Random springs in a harmonic triangular lattice: the zero-point energy

Atoms of mass 1 on an infinite triangular lattice move in two dimensions. A spring along the unit vector d costs ½K(d·(x_i − x_j))², with K = 4 to first neighbours (3 springs per atom) and K = 1 to second neighbours (3 springs per atom). Independently, with probability 1/2, each spring has its stiffness multiplied by 4.
Bound the quantum ground-state energy per atom, e, with ħ = 1.

Bounds and ranges, including those in percent, are rounded outwards (lower ends down, upper ends up). Gaps and other percentages come from the printed bounds.

Let ξ = 1 or 4 be the factor on a spring's stiffness, so that ξ_k = ⟨ξᵏ⟩ = 5/2, 17/2, 65/2, 257/2. With D the force-constant matrix in mass-weighted coordinates, e = ½ tr √D per atom. This is 3.7250 to 3.7253 if every ξ = 1, and 7.4500 to 7.4506 if every ξ = 4. It is jointly concave in the ξ's and, as a trace norm, jointly convex in their square roots. By Jensen's inequality, the uniform crystal with ξ = 5/2 gives e ≤ 5.891, and that with ξ = 9/4 = ⟨√ξ⟩² gives e ≥ 5.587. The latter is also the energy of two pure domains, up to rounding.

At most μ₀ = 2 modes per atom can have ω > 0. The moments μ_k = tr Dᵏ per atom are sums over closed walks on the springs. Staying on one has the weight K(1/m_i + 1/m_j), and stepping to another at the same atom ±K/m times the cosine of their angle. Using one spring j times brings a factor ξ_j:
μ₁ = 30ξ₁ = 75
μ₂ = 204ξ₂ + 348ξ₁² = 3909
μ₃ = 1560ξ₃ + 6840ξ₁ξ₂ + (5643/2)ξ₁³ = 3842175/16
μ₄ = 12336ξ₄ + 68928ξ₁ξ₃ + (63279/2)ξ₂² + 117405ξ₁²ξ₂ + 11643ξ₁⁴ = 258615603/16

Now 2e sums ω over the modes, and μ_k sums ω²ᵏ. By Hölder's inequality, e ≤ ½√(μ₀μ₁) ≤ 6.124 and e ≥ ½√(μ₁³/μ₂) ≥ 5.194. Polynomials that are nonnegative for ω ≥ 0 and have no odd power beyond ω, summed over the modes, do better:
(ω − 4)²(ω − 8)²(ω² + 24ω + 176) = ω⁶ − 192ω⁴ + 19200ω² − 110592ω + 180224 ≥ 0, so 221184e ≤ 180224μ₀ + 19200μ₁ − 192μ₂ + μ₃, or e ≤ 5.833.
ω(ω − 6)²(ω − 8)²(61ω³ + 1708ω² + 17236ω + 65856) = 61ω⁸ − 12776ω⁶ + 1033936ω⁴ − 48798720ω² + 151732224ω ≥ 0, so 303464448e ≥ 48798720μ₁ − 1033936μ₂ + 12776μ₃ − 61μ₄, or e ≥ 5.602.

Such polynomials with n double roots need the moments up to μ_2n, and the best roots are Gauss nodes. The moments are exact, from an expansion in the fluctuations of ξ with the listed number of terms.
n | μ_2n/μ_(2n−1) | terms | e ≥ | e ≤ | gap/upper bound | seconds from n − 1 to n
2 | 67.3 | 2148 | 5.628 | 5.830 | 3.5% | 0.01
3 | 73.9 | 45324 | 5.717 | 5.793 | 1.3% | 0.2
4 | 77.4 | 900918 | 5.745 | 5.782 | 0.64% | 5
In all, 5.745 ≤ e ≤ 5.782.

The random mixture lies 2.8% to 3.5% above two pure domains. At other probabilities, with n = 3:
probability | μ₁ | μ₂ | e ≥ | e ≤ | excess over domains
0.1 | 39 | 1098.12 | 4.112 | 4.188 | 0.3% to 2.3%
0.25 | 52.5 | 2034.75 | 4.741 | 4.823 | 1.8% to 3.6%
0.75 | 97.5 | 6174.75 | 6.604 | 6.669 | 1.2% to 2.4%
0.9 | 111 | 7722.12 | 7.098 | 7.155 | 0.2% to 1.1%